The transverse-field Ising model on an elongated square bipyramid, at Γ = 0.5

With Pauli matrices on 10 sites, H = C − Γ Σ Xᵢ and C = Σ J ZᵢZⱼ over 20 bonds:
J = 2 on 1–2, 1–4, 3–7, 3–9, 5–6, 5–8, 7–10
J = 1 on 1–9, 2–6, 4–8, 5–10
J = −1 on 1–5, 2–3, 2–9, 3–4, 4–9, 6–7, 6–10, 7–8, 8–10
Bound the lowest energy E₀.

Bounds are rounded outwards (lower ones down, upper ones up), and the values g(b) are rounded down before they are summed. Errors come from the printed bounds.

C is least, −17, in 4 configurations, such as {2,3,4,5,9} down, which frustrates 1–5, 3–9, 7–10. So −17 − 10×0.5 = −22 ≤ E₀ ≤ −17. Give each site half of its bonds' energy, of size at most ½Σ|J|. Xᵢ anticommutes with that, so E₀ ≥ −6×√(0.5² + 2.5²) − 4×√(0.5² + 3²) ≥ −27.463. That ignores frustration. Sharing out only 0.15C, and bounding the rest by C's minimum, E₀ ≥ −0.85×17 − 6×√(0.5² + 0.375²) − 4×√(0.5² + 0.45²) ≥ −20.891.

No off-diagonal element is positive, so E₀ ≥ min Hψ/ψ over configurations, for any ψ > 0 (Barta). Take ψ = r^(C/2) with r = 0.64. If flipping site i raises C by 2bᵢ, then Hψ/ψ = Σ g(bᵢ) with g(b) = −b/2 − 0.5×0.64ᵇ, which is at least −3.035 at b = 6, −2.554 at 5, −2.084 at 4, −1.632 at 3, −1.205 at 2, −0.82 at 1, −0.5 at 0, −0.282 at −1, −0.221 at −2, −0.408 at −3, −0.981 at −4, −2.157 at −5, −4.276 at −6. The worst configuration at 8 of the 19 values of C:
C | configurations | down spins of the worst | Hψ/ψ
−17 | 4 | {2,3,4,5,9} | 4g(5) + 2g(4) + 2g(2) + 2g(1) ≥ −18.434
−15 | 8 | {2,3,4,5} | g(6) + 2g(5) + g(4) + 2g(3) + 2g(2) + g(1) + g(−1) ≥ −17.003
−13 | 18 | {2,4,5,9} | 3g(5) + 2g(4) + 2g(3) + g(1) + 2g(−2) ≥ −16.356
−5 | 88 | {1,3,5,9} | g(6) + g(4) + 2g(3) + g(2) + g(1) + 2g(−1) + g(−2) + g(−5) ≥ −13.35
1 | 112 | {1,2,4,5} | g(6) + 2g(5) + g(1) + 2g(−2) + 3g(−3) + g(−6) ≥ −14.905
7 | 72 | {3,5,7,9} | g(5) + g(4) + 2g(1) + g(−2) + g(−3) + g(−4) + 2g(−5) + g(−6) ≥ −16.478
17 | 4 | {1,2,4,6,8} | g(2) + 2g(−1) + g(−3) + g(−4) + 3g(−5) + 2g(−6) ≥ −18.181
21 | 2 | {1,2,4,5,6,8} | 2g(−2) + 2g(−3) + 4g(−5) + 2g(−6) ≥ −18.438
The other 11 values of C give at least −18.162, so Barta's bound is E₀ ≥ −18.438.

The eigenvector certifies −17.58763 ≤ E₀ ≤ −17.58762. It has mean X ≈ 0.23, and weight ≈ 0.86 on the 4 minima of C. Optimized Barta and Rayleigh bounds, with sizes counted after symmetry, and errors from that upper end relative to the 0.58762 that it gains below −17:
  log ψ ∝ C (1 parameter): −18.433 (144%) and −17.157 (73%)
  a weight per bond (8 parameters): −17.724 (23%) and −17.523 (11%)
  + ZᵢZⱼ at distance 2 (15 parameters): −17.633 (7.7%) and −17.570 (3.0%)
  + all ZᵢZⱼ (18 parameters): −17.623 (6.0%) and −17.573 (2.5%)
  + any function of each bᵢ (30 parameters, 0.2 s): −17.5907 (0.52%) and −17.5858 (0.31%)
Minimizing ⟨H⟩ subject only to ⟨O†O⟩ ≥ 0 needs no enumeration. It gives −18.924 (227%; 58 moments) with O spanned by 1 and single Paulis, −17.813 (38%; 142 moments) with bond ZZ too and −17.5890 (0.23%; 1000 moments, 0.8 s) with all bond strings.

The two simple lower bounds at other fields, each retuned, with wC shared out among the sites and the rest bounded by C's minimum:
Γ | w | anticommutation ≥ | r | Barta ≥ | E₀ ≤
0.25 | 0.1 | −18.99 | 0.563 | −17.55 | −17.15
1 | 0.3 | −24.79 | 0.7282 | −20.90 | −19.18
3 | 0.9 | −40.35 | 0.8638 | −35.78 | −33.45
10 | 1 | −103.61 | 0.9525 | −102.02 | −101.02